Tangent bounds for a 3D quantum dot with 4 electrons (2 up, 2 down) at coupling 2

In the 3D continuum and in oscillator units, 4 electrons (2 up, 2 down) have H = Σ (pᵢ² + rᵢ²)/2 + Σ 2/rᵢⱼ, with six pairs. Bound the lowest energy E.

Final and intermediate bounds are rounded outwards (lower ones down, upper ones up), with their coefficients rounded in the safe direction. Gaps come from the printed bounds.

1. No repulsion. The shells hold 1, 1 up and 1, 1 down, with two quanta in all, so E ≥ 2 + 6 = 8.

2. One tangent. 1/r is convex in r², so 1/r ≥ 3/(2d) − r²/(2d³) for any d > 0, which leaves a solvable oscillator. The sum of rᵢⱼ² is the particle number times the sum of squared distances from the centre of mass, so only the relative modes soften, to a frequency Ω. Here Ω² = 1 − 8/d³ and the constant is 18/d. Filling shells, the relative modes give at least (13/2)Ω. At and near the optimized d:
d = 2.2: Ω = √(1 − 8/2.2³) ≥ 0.4986 and E ≥ 3/2 + (13/2)·0.4986 + 18/2.2 ≥ 12.922
d = 2.5: Ω = √(1 − 8/2.5³) ≥ 0.6985 and E ≥ 3/2 + (13/2)·0.6985 + 18/2.5 ≥ 13.240
d = 3.1: Ω = √(1 − 8/3.1³) ≥ 0.8552 and E ≥ 3/2 + (13/2)·0.8552 + 18/3.1 ≥ 12.865

3. A tangent for each kind of pair. Take d = 2.4 for the four ↑↓ pairs, 2.7 for the one ↑↑ pair and 2.7 for the one ↓↓ pair.
The ↑ and ↓ clouds oscillate against each other at √(1 − 8/2.4³) ≥ 0.6490.
Within ↑ there are at least 5/2 quanta with zero-point motion, at √(1 − 4/2.7³ − 4/2.4³) ≥ 0.7123.
Within ↓ there are at least 5/2 quanta with zero-point motion, at √(1 − 4/2.7³ − 4/2.4³) ≥ 0.7123.
E ≥ 3/2 + (3/2)·0.6490 + (5/2)·0.7123 + (5/2)·0.7123 + 12/2.4 + 3/2.7 + 3/2.7 ≥ 13.257.

4. A determinant. Fill the unit oscillator's orbitals, labelled by Cartesian quanta: (0,0,0) (1,0,0) for spin up; (0,0,0) (0,1,0) for spin down. The pair distribution follows from the form factors ⟨a|e^(ik·r)|b⟩, quoted without e^(−x/2), where x = k²/2. Each mode contributes the Laguerre polynomial Lₙ(y) on the diagonal, and the squared modulus (m!/n!)y^(n−m)[Lₘ^(n−m)(y)]² between m < n quanta, with y half the square of that component of k. The squared form factors between different orbitals average to x/3 for (0,0,0)(1,0,0), (0,0,0)(0,1,0).
Averaged over directions, the square of the diagonal form factors' sum is 16 − 16x/3 + 8x²/15.
Exchange removes the sum of all squared moduli, 2 + x²/5 (spin up) and 2 + x²/5 (spin down).
Halving the rest, Σ⟨e^(ik·rᵢⱼ)⟩ = (6 − 8x/3 + x²/15)e^(−x). By Fourier transformation, xʲe^(−x) adds to ⟨rˢ⟩ the Gaussian's value times (−s/2)(1 − s/2)…(j − 1 − s/2).
In Σ⟨1/rᵢⱼ⟩ the powers of x count as 1, 1/2, 3/4 times √(2/π), which gives (6 − 4/3 + 0.05)·√(2/π) ≤ 3.7634.
No particle can lose a quantum, so the centre of mass is in its ground state, and the relative motion has the oscillator energy 2 + 9/2 = 13/2, half of it kinetic.

5. The upper bound. Stretching only the relative coordinates by t gives ⟨H⟩ ≤ 3/2 + 13/(4t²) + 13t²/4 + 7.5268/t. At t = 1.25, E ≤ 14.680.

Result: 13.257 ≤ E ≤ 14.680. Relative to the trial energy's rise above step 1, 6.68, the gaps are 21.6% (one tangent) and 21.3% (tangents by spin). The trial state's pairs have an rms distance of 1.25·√(4·(13/2)/6) ≈ 2.60 and a mean 1/r of 0.502, where step 2's tangent at d = 2.5 credits them with 0.384.

The single tangent and the same determinant at other couplings, with gaps relative to the upper bound's rise above 8:
Coupling 0.4: 9.1284 ≤ 3/2 + (13/2)·√(1 − 1.6/2.17³) + 3.6/2.17 ≤ E ≤ 3/2 + (13/4)(1.06² + 1/1.06²) + 1.50536/1.06 ≤ 9.4644, a gap of 22.9%
Coupling 1.2: 11.2556 ≤ 3/2 + (13/2)·√(1 − 4.8/2.34³) + 10.8/2.34 ≤ E ≤ 3/2 + (13/4)(1.16² + 1/1.16²) + 4.51608/1.16 ≤ 12.1817, a gap of 22.1%
Coupling 3: 15.563 ≤ 3/2 + (13/2)·√(1 − 12/2.67³) + 27/2.67 ≤ E ≤ 3/2 + (13/4)(1.35² + 1/1.35²) + 11.2902/1.35 ≤ 17.570, a gap of 21.0%
Coupling 5: 19.809 ≤ 3/2 + (13/2)·√(1 − 20/3³) + 45/3 ≤ E ≤ 3/2 + (13/4)(1.53² + 1/1.53²) + 18.817/1.53 ≤ 22.795, a gap of 20.2%
Coupling 10: 28.970 ≤ 3/2 + (13/2)·√(1 − 40/3.56³) + 90/3.56 ≤ E ≤ 3/2 + (13/4)(1.85² + 1/1.85²) + 37.634/1.85 ≤ 33.916, a gap of 19.1%

Second case. 4 electrons (2 up, 2 down) have H = Σ (pᵢ² + rᵢ²)/2 + Σ 1/(4rᵢⱼ), with six pairs.

1. No repulsion. As in the last case.

2. One tangent. Here Ω² = 1 − 1/d³ and the constant is 2.25/d. Filling shells, the relative modes give at least (13/2)Ω. At and near the optimized d:
d = 1.9: Ω = √(1 − 1/1.9³) ≥ 0.9242 and E ≥ 3/2 + (13/2)·0.9242 + 2.25/1.9 ≥ 8.6915
d = 2.14: Ω = √(1 − 1/2.14³) ≥ 0.9476 and E ≥ 3/2 + (13/2)·0.9476 + 2.25/2.14 ≥ 8.7108
d = 2.7: Ω = √(1 − 1/2.7³) ≥ 0.9742 and E ≥ 3/2 + (13/2)·0.9742 + 2.25/2.7 ≥ 8.6656

3. A tangent for each kind of pair. Take d = 2.06 for the four ↑↓ pairs, 2.3 for the one ↑↑ pair and 2.3 for the one ↓↓ pair.
The ↑ and ↓ clouds oscillate against each other at √(1 − 1/2.06³) ≥ 0.9410.
Within ↑ there are at least 5/2 quanta with zero-point motion, at √(1 − 0.5/2.3³ − 0.5/2.06³) ≥ 0.9495.
Within ↓ there are at least 5/2 quanta with zero-point motion, at √(1 − 0.5/2.3³ − 0.5/2.06³) ≥ 0.9495.
E ≥ 3/2 + (3/2)·0.9410 + (5/2)·0.9495 + (5/2)·0.9495 + 1.5/2.06 + 0.375/2.3 + 0.375/2.3 ≥ 8.7132.

4. A determinant. As in the last case.

5. The upper bound. Stretching only the relative coordinates by t gives ⟨H⟩ ≤ 3/2 + 13/(4t²) + 13t²/4 + 0.94085/t. At t = 1.036, E ≤ 8.9245.

Result: 8.7132 ≤ E ≤ 8.9245. Relative to the trial energy's rise above step 1, 0.9245, the gaps are 23.1% (one tangent) and 22.9% (tangents by spin). The trial state's pairs have an rms distance of 1.036·√(4·(13/2)/6) ≈ 2.16 and a mean 1/r of 0.605, where step 2's tangent at d = 2.14 credits them with 0.463.

The single tangent and the same determinant at other couplings, with gaps relative to the upper bound's rise above 8:
Coupling 0.05: 8.14371 ≤ 3/2 + (13/2)·√(1 − 0.2/2.1³) + 0.45/2.1 ≤ E ≤ 3/2 + (13/4)(1.007² + 1/1.007²) + 0.18817/1.007 ≤ 8.18750, a gap of 23.4%
Coupling 0.15: 8.4287 ≤ 3/2 + (13/2)·√(1 − 0.6/2.1³) + 1.35/2.1 ≤ E ≤ 3/2 + (13/4)(1.02² + 1/1.02²) + 0.56451/1.02 ≤ 8.5586, a gap of 23.3%
Coupling 0.375: 9.0592 ≤ 3/2 + (13/2)·√(1 − 1.5/2.17³) + 3.375/2.17 ≤ E ≤ 3/2 + (13/4)(1.05² + 1/1.05²) + 1.411275/1.05 ≤ 9.3751, a gap of 23.0%
Coupling 0.625: 9.7427 ≤ 3/2 + (13/2)·√(1 − 2.5/2.2³) + 5.625/2.2 ≤ E ≤ 3/2 + (13/4)(1.09² + 1/1.09²) + 2.352125/1.09 ≤ 10.2547, a gap of 22.7%
Coupling 1.25: 11.3835 ≤ 3/2 + (13/2)·√(1 − 5/2.35³) + 11.25/2.35 ≤ E ≤ 3/2 + (13/4)(1.17² + 1/1.17²) + 4.70425/1.17 ≤ 12.3439, a gap of 22.1%